Electrons at fillings 1/7, 1/3 and 3/7 of graphene's N = 3 Landau level, with Yukawa repulsion

Spin-polarized electrons on the infinite plane are confined to graphene's N = 3 Landau level, with ν particles per flux quantum. Lengths are in magnetic lengths ℓ, and energies in e²/ℓ. The pair potential is v(r) = exp(−0.2r)/r, with transform v̂(k) = 2π/√(k² + 0.04). The level's form factor is F = 1 − (5/4)x + (1/4)x² − (1/96)x³, with x = k². We bound ε, the least interaction energy per particle less the uniform mean field, in this projected model.

Bounds are rounded outwards: lower ones and their terms down, and upper ones (the trial states' energies) up. Gaps and percentages come from the printed numbers.

The guiding centres Rⱼ have a structure factor s = ⟨|Σⱼ exp(ik·Rⱼ)|²⟩/N ≥ 0, averaged over angles and without the mean density's peak. Write x = k² and [f] = ∫s f exp(−x/2) dx. A particle has on average aₘ = 2ν − 2(−1)ᵐ + [Lₘ] ≥ 0 partners of relative angular momentum m, with Laguerre's Lₘ(x). The statistics make aₘ = 0 for even m. With U = (1 − (5/4)x + (1/4)x² − (1/96)x³)² v̂/(4π), ε = ε₀ + [U]/2, where ε₀ = −½∫U exp(−x/2) dx = −0.23981, rounded down. Since s ≥ 0, any W ≤ U has [W] ≤ [U]. A certificate is a W whose moment the constraints bound from below. Interval arithmetic proves each inequality for all x > 0.

Those are the pair constraints. For three-fermion operators O, ⟨O†O + OO†⟩ ≥ 0 gives matrix conditions on the same unknowns. T2 is for a pair with odd m and a hole with angular momentum j about it, up to some m + j. Its diagonal is aₘ/4 + [ψ] ≥ 1, where ψ = 2(i!/(i + l)!) xˡ Lᵢ⁽ˡ⁾(x)² exp(−x/2), i = min(m, j) and l = |m − j|. T1 is for three particles, up to some total angular momentum, and starts with 3a₁ + a₃ ≥ 16 − 16/(3ν).

ν = 1/7.
W = 0.0741L₀ + 0.0275L₂ + 0.0205L₃ + 0.0396L₄ + 0.0377L₅ + 0.0206L₆ + 0.005L₇ = 0.225 − 0.622x + 1.1176x²/2 − 1.1429x³/6 + 0.7121x⁴/24 − 0.2663x⁵/120 + 0.0556x⁶/720 − 0.005x⁷/5040 ≤ U

x | 0.5 | 1.1 | 2 | 4.1 | 7 | 9.8 | 15
U | 0.1295 | 0.0035 | 0.1191 | 0.1008 | 0.1620 | 1.393 | 1.441
W | 0.0317 | 0.0034 | 0.1009 | 0.1006 | 0.1267 | 1.389 | 0.7560

So [W] = 0.1972 − 0.45ν + 0.0205a₃ + 0.0377a₅ + 0.005a₇, and ε ≥ −0.23981 + 0.06645 = −0.17336.

ν = 1/3. Use T2 for m = 3 and j = 2, with ψ = (2/3)x(3 − 3x + (1/2)x²)² exp(−x/2). The optimum with pair constraints alone violates it, with a₃/4 + [ψ] = 0.846.
W = 0.05179L₀ + 0.01764L₂ + 0.018035L₃ + 0.0303L₄ + 0.02489L₅ + 0.01222L₆ + 0.00124L₇ + 0.0259ψ = 0.156115 − 0.417035x + 0.711785x²/2 − 0.675935x³/6 + 0.38145x⁴/24 − 0.12425x⁵/120 + 0.0209x⁶/720 − 0.00124x⁷/5040 + 0.0259ψ ≤ U

x | 0.5 | 1 | 2 | 5 | 8.8 | 15
U | 0.1295 | 0.0001 | 0.1191 | 0.0203 | 0.8599 | 1.441
W | 0.0412 | −0.0002 | 0.0801 | 0.0203 | 0.8595 | 1.434

So [W] = 0.16147 − 0.31223ν + 0.01156a₃ + 0.02489a₅ + 0.00124a₇ + 0.0259(a₃/4 + [ψ] − 1), and ε ≥ −0.23981 + 0.02869 = −0.21112.

ν = 3/7. Use T2 for m = 1 and j = 1, with ψ = 2(1 − x)² exp(−x/2). The optimum with pair constraints alone violates it, with a₁/4 + [ψ] = 0.815.
W = 0.03613L₀ + 0.0095625L₁ + 0.01526L₂ + 0.02186L₄ + 0.02451L₅ + 0.0133L₆ + 0.00166L₇ + 0.03825ψ = 0.1222825 − 0.3414925x + 0.62588x²/2 − 0.65664x³/6 + 0.40201x⁴/24 − 0.13917x⁵/120 + 0.02492x⁶/720 − 0.00166x⁷/5040 + 0.03825ψ ≤ U

x | 0.5 | 1 | 2 | 4 | 5.4 | 7 | 12.6
U | 0.1295 | 0.0001 | 0.1191 | 0.1106 | 0.0022 | 0.1620 | 2.367
W | 0.0320 | −0.0001 | 0.0767 | 0.0893 | 0.0021 | 0.1377 | 2.367

So [W] = 0.139885 − 0.244565ν + 0.02451a₅ + 0.00166a₇ + 0.03825(a₁/4 + [ψ] − 1), and ε ≥ −0.23981 + 0.01753 = −0.22228.

Upper bounds come from Hartree–Fock states. Uniform occupation gives νε₀, and each density wave adds its direct energy less its exchange. Laughlin's 1/p state has aₘ = 0 for m < p, so its energy is at most the largest that the constraints then allow. Each crystal starts as named and is iterated towards self-consistency, which changes its pattern where marked.

State | ν = 1/7 | ν = 1/3 | ν = 3/7
uniform occupation | −0.0342 | −0.0799 | −0.1027
stripes | −0.1270 (period 6.6) | −0.1732 (period 6.6) | −0.1867 (period 6.7)
triangular Wigner crystal | −0.1531 | −0.1401 | −0.1565
triangular crystal of 2-particle bubbles | −0.1230 | −0.1735 | −0.1700
triangular crystal of 3-particle bubbles | −0.1428 (relaxed to another pattern) | −0.1812 | −0.1868
Laughlin fluid | 0.0356 (1/7) | −0.0051 (1/3) | –
triangular crystal of 4-particle bubbles | – | −0.1633 | −0.1849
triangular crystal of 5-particle bubbles | – | −0.1357 | −0.1740
domains of Laughlin's 1/3 and 2/3 | – | – | 0.0751

Optimized lower bounds follow, first from the pair constraints up to a given m, and last with one group of them left out.

Constraints | ν = 1/7 | ν = 1/3 | ν = 3/7 | Time
s ≥ 0 alone | −0.2399 | −0.2399 | −0.2399 | –
m ≤ 1 | −0.2399 | −0.2399 | −0.2399 | 0.1 s
m ≤ 3 | −0.2399 | −0.2399 | −0.2399 | 0.1 s
m ≤ 5 | −0.2162 | −0.2304 | −0.2350 | 0.07 s
m ≤ 7 | −0.1732 | −0.2128 | −0.2247 | 0.06 s
m ≤ 11 | −0.1676 | −0.2127 | −0.2232 | 0.1 s
m ≤ 15 | −0.1676 | −0.2126 | −0.2231 | 0.2 s
m ≤ 19 | −0.1674 | −0.2126 | −0.2231 | 0.2 s
pairs and T1 to 15 | −0.1674 | −0.2126 | −0.2134 | 0.3 s
pairs and T2 to 4 | −0.1674 | −0.2098 | −0.2214 | 0.2 s
pairs and T2 to 10 | −0.1674 | −0.2033 | −0.2122 | 0.5 s
pairs and T1 to 15 and T2 to 16 | −0.1671 | −0.2028 | −0.2087 | 1.7 s
m ≤ 19 without the statistics' zeros | −0.1675 | −0.2127 | −0.2243 | –
m ≤ 19 without aₘ ≥ 0 | −0.2381 | −0.2385 | −0.2387 | –

With gaps relative to the best trial state's gain over uniform occupation:
At ν = 1/7, −0.1671 ≤ ε ≤ −0.1531 (12%); T1 and T2 close 2.1% of the gap that pairs leave.
At ν = 1/3, −0.2028 ≤ ε ≤ −0.1812 (21%); T1 and T2 close 31% of the gap that pairs leave.
At ν = 3/7, −0.2087 ≤ ε ≤ −0.1868 (26%); T1 and T2 close 40% of the gap that pairs leave.

The first amplitudes at the relaxations' optima are uncertified, and 0 means under 0.0005.

m | 1 | 3 | 5 | 7
pseudopotential Vₘ | 0.207 | 0.177 | 0.157 | 0.0952
ν = 1/7: aₘ with pair constraints | 0 | 0 | 0 | 0
with T1 and T2 | 0 | 0 | 0 | 0
in the best trial state | 0.0006 | 0.01 | 0.10 | 0.39
ν = 1/3: aₘ with pair constraints | 1.61 | 0 | 0 | 0
with T1 and T2 | 1.37 | 0.33 | 0 | 1.67
in the best trial state | 1.51 | 0.60 | 0.45 | 0.94
ν = 3/7: aₘ with pair constraints | 2.08 | 0.45 | 0 | 2.33
with T1 and T2 | 1.71 | 0.97 | 0.40 | 2.34
in the best trial state | 1.57 | 1.04 | 1.22 | 1.71